Weighted cluster bounds for the depleted Kondo model on the diamond chain at n = 1

Spin-½ electrons move on an infinite one-dimensional lattice with sites A, B and C in each cell. Each site i of kind B or C also has a localized spin ½, labelled i′. Each cell's bonds, with the far end's cell offset in brackets, are A–B, A–C, B–A(1), C–A(1). Coordination numbers are 4 for A, and 2 for B and C.

  H = −Σ_bonds t T_ij + Σ_sites J_K S_i·S_i′,

with T_ij = Σ_σ (c†_iσ c_jσ + h.c.) and S_i the spin at i. Here t = 1; J_K = 0 on A; J_K = 3 on B and C. There is n = 1 electron per site, and e is the ground-state energy per site. How well do clusters of 2 to 6 sites, and stars, bound e from below?

Bounds are rounded outwards (lower ones down, upper ones up), and levels are rounded down unless marked “about”. Unless stated otherwise, gaps and percentages come from the printed numbers.

Single bonds. Sharing each site's terms equally among its bonds writes H as a sum of two-site operators h.
  4 per cell (1 = A, 2 = B): h = −T_12 + 1.5 S_2·S_2′. With N = 0 to 4 electrons the lowest levels are 0, −0.5625 − 0.0625√337 ≥ −1.7099, −2.1557, −0.5625 − 0.0625√337 ≥ −1.7099 and 0.
The minima add, so e ≥ 4 × (−2.1557)/3 ≥ −2.8743.

Stars. Give each site its own terms and half of each of its bonds. Its neighbours then enter through a single orbital 2, with hopping ½√(Σt²).
  A: Σt² = 4 × 1², so h = −T_12, with lowest levels 0, −1, −2, −1 and 0 for N = 0 to 4.
  B and C: Σt² = 2 × 1², so h = −√0.5 T_12 + 3 S_1·S_1′, with lowest levels 0, −1.125 − 0.125√113 ≥ −2.4538, −2.4959, −1.125 − 0.125√113 ≥ −2.4538 and 0 for N = 0 to 4.
So e ≥ [−2.0000 + 2 × (−2.4959)]/3 = −2.3306.

Upper bounds come from trial states. Uncorrelated sites, filled at random so as to minimize just the on-site terms, have energy −1.5. A Fermi sea among frozen local spins (a net spin of 0.17 per site) gives e ≤ −1.4915. Matrix-product states of bond dimension 16, 40 and 100 give e ≤ −2.0465, −2.0548 and −2.0550, the last with Sᶻ = 1/2 per cell. A gap is the distance from a lower bound to −2.0550, relative to the energy −1.5 + 2.0550 = 0.5550 gained over the uncorrelated sites.

Anderson's clusters. Averaging a ground state over the lattice's symmetries keeps its energy and gives equivalent terms equal means. The equivalent sites are B ~ C. So if a cluster operator h has the same total coefficient, for each type of term, as one cell of H, then 3e = ⟨h⟩, which is at least the lowest level λ of h over all sectors of particle number and Sᶻ. Particle–hole symmetry makes a chemical potential unnecessary. A cluster's means refer to the lowest state of h, or to a mixture if there are several. The table gives the lower bound on e when each total is shared equally, and when the shares are optimized. Sites are named by position, so B1 is site B of cell 1.
row | sites | shape | bonds | largest sector | equal weights | optimized | gap | seconds
(a) | A0 B0 C0 | path | 2 | 28 | −2.5855 | −2.5855 | 96% | <0.1
(b) | A0 B0 A1 | path | 2 | 18 | −2.2184 | −2.2184 | 29% | <0.1
(c) | A0 B0 C0 A1 | 4-ring | 4 | 104 | −2.1082 | −2.1082 | 9.6% | <0.1
(d) | A0 B0 C0 A1 B1 | 4-ring, one dangling site | 5 | 650 | −2.1817 | −2.1082 | 9.6% | 0.5
(e) | A0 B0 C0 A1 B1 C1 | 4-ring, two dangling sites | 6 | 4272 | −2.2059 | −2.1082 | 9.6% | 3
With equal weights (d) and (e) each lose to some smaller cluster.

Number the sites as listed, from 1. Row (d) has bonds 12 13 24 34 45. In its certificate, h is the sum over rows of the coefficient times the average of the operators.
operators | equal share | mean at equal shares (uncertified) | optimized coefficient, rounded
T_ij, total −4:
  T_12, T_13 | 2/5 | 0.91 | −2
  T_24, T_34 | 2/5 | 0.75 | −2
  T_45 | 1/5 | 1.02 | 0
S_i·S_i′ on B and C, total 6:
  S_2·S_2′, S_3·S_3′ | 2/3 | −0.49 | 6
  S_5·S_5′ | 1/3 | −0.56 | 0
With 0, 1, 2, … electrons the lowest levels are about 0.00, −3.25, −5.86, −6.325, −6.325, −6.325, −6.325, −6.325, −5.86, −3.25, 0.00. The proved minimum gives e ≥ −6.3246/3 = −2.1082. Equal weights let ⟨T_45⟩ exceed ⟨T_24⟩ by 0.27, and the optimum brings both to about 0.81. Site 5 ends up unused.

Reweighting (d) gains 0.0735, or 58% of its gap at equal weights. By the unrounded bounds of separate runs, reweighting only T_ij gives 8% of that gain and only S_i·S_i′ gives 4%.

The gap 0.0532 of (d) splits among the terms of H by the difference of their uncertified means:
term | coefficient per site | mean in the bound | in the best trial state | part of the gap
T_ij | −4/3 | 0.8114 | 0.7108 | 0.134
S_i·S_i′ on B and C | 2 | −0.5131 | −0.5537 | −0.081

Result: −2.1082 ≤ e ≤ −2.0550, a gap of 9.6%. The lower bound comes from row (d), as worked above.